The saturation field of the spin-1 Heisenberg comb with biquadratic exchange

Each cell n ∈ ℤ has spins aₙ and bₙ of length 1 (ħ = 1), and

H = H₀ − h Sᶻ_total, with H₀ = Σₙ [aₙ·aₙ₊₁ + 0.5 aₙ·bₙ − (aₙ·aₙ₊₁)² − 0.5 (aₙ·bₙ)²].

Bracket h_sat, the least h at which the polarized state is a ground state.

Bounds and percentage ranges are rounded outwards (lower ends down, upper ends up), but values after ≈ are rounded to the nearest. Excesses come from the printed numbers.

The polarized state has ⟨H₀⟩ = 1 + 0.5 × 1 − 1 − 0.5 × 1 = 0 per cell. A magnon (one spin lowered by a step) of momentum k costs an eigenvalue of h + T, where the Hermitian matrix T has

T_aa = −2.5 + 2 cos k, T_bb = −0.5, T_ab = 0.5.

With u = cos k, det(h + T) = h² + 2uh − 3h − u + 1. This is h(h − 1) at k = 0 and h² − 5h + 2 at k = π. Over all k, the largest root in h occurs at k = π. Below it a magnon lowers the energy, so h_sat ≥ h₁ = (5 + √17)/2 ≈ 4.56155.

N magnons that change H₀ by E prove h_sat ≥ −E/N. A site named twice is lowered twice. On Bloch sums of the magnon pairs a₁a₁, a₁b₁, a₁a₂ and a₁a₃ with momentum 0, H₀ changes by [[−9.5, 1, 4, 0], [1, −3, 0, 0], [4, 0, −5, 2], [0, 0, 2, −5]], with lowest level at most −12.0701, so h_sat ≥ 6.0350, above h₁. Each row below limits the span from the first magnon to the last, in sites ordered a₁, b₁, a₂, …, which cramps the larger N.

N | greatest span | states | momentum | mean span | h_sat ≥ | above h₁?
2 | 48 | 98 | 0 | 0.7 | 6.0705 | yes
3 | 24 | 648 | π | 10.4 | 5.5499 | yes
4 | 12 | 860 | 0 | 8.0 | 5.8824 | yes
5 | 8 | 756 | π | 7.2 | 4.8241 | yes
6 | 6 | 432 | 0 | 5.3 | 3.6920 | no

The two magnons favour a₁a₁ (69%), a₁a₂ (27%) and a₁a₃ (2.6%), with the rest spread over other configurations.

From above, H is the sum of the translates of

K = a₁·a₂ + (1/2) a₁·b₁ − (a₁·a₂)² − (1/2) (a₁·b₁)² − h[(1/2) (aᶻ₁ + aᶻ₂) + bᶻ₁],

whose polarized state lies below all its states with 1, 2, 3 and 4 magnons beyond h ≈ 4.637, 6.855, 3.507 and 2.351 respectively (no larger number needs more than the highest of these), so h_sat ≤ 6.855. Longer runs of sites, and added terms that cancel between translates, give these upper bounds:

best cluster tried of each length | equal shares | best terms added | excess over 6.0705 | time
a₁b₁a₂ | 6.855 | 6.732 | 11% | 0.04 s
a₁…b₂ | 6.728 | 6.728 | 11% | 0.06 s
a₁…a₃ | 7.519 | 6.284 | 3.5% | 0.2 s
a₁…b₃ | 7.261 | 6.284 | 3.5% | 0.8 s

So 6.0705 ≤ h_sat ≤ 6.284, which exceeds h₁ by 33.0 to 37.8%. The lower bound comes from the row with N = 2 and greatest span 48, and the upper from the row a₁…a₃, by separate certificates that are not printed.

With coupling g on (aₙ·bₙ)², and 2, 3 and 4 magnons kept within spans of only 32, 16 and 10 sites, which can understate or hide their binding:

g | h₁ | reached at | from 2 to 4 magnons | best upper bound on a₁…b₃
−0.25 | (5 + √17)/2 ≈ 4.5616 | k = π | 5.9567 (N = 2) | 6.1780
−0.75 | (5 + √17)/2 ≈ 4.5616 | k = π | 6.1992 (N = 2) | 6.4017
−1 | (5 + √17)/2 ≈ 4.5616 | k = π | 6.3440 (N = 2) | 6.5351
−1.5 | (5 + √17)/2 ≈ 4.5616 | k = π | 6.6856 (N = 2) | 6.8507
−2 | (5 + √17)/2 ≈ 4.5616 | k = π | 7.0981 (N = 2) | 7.2355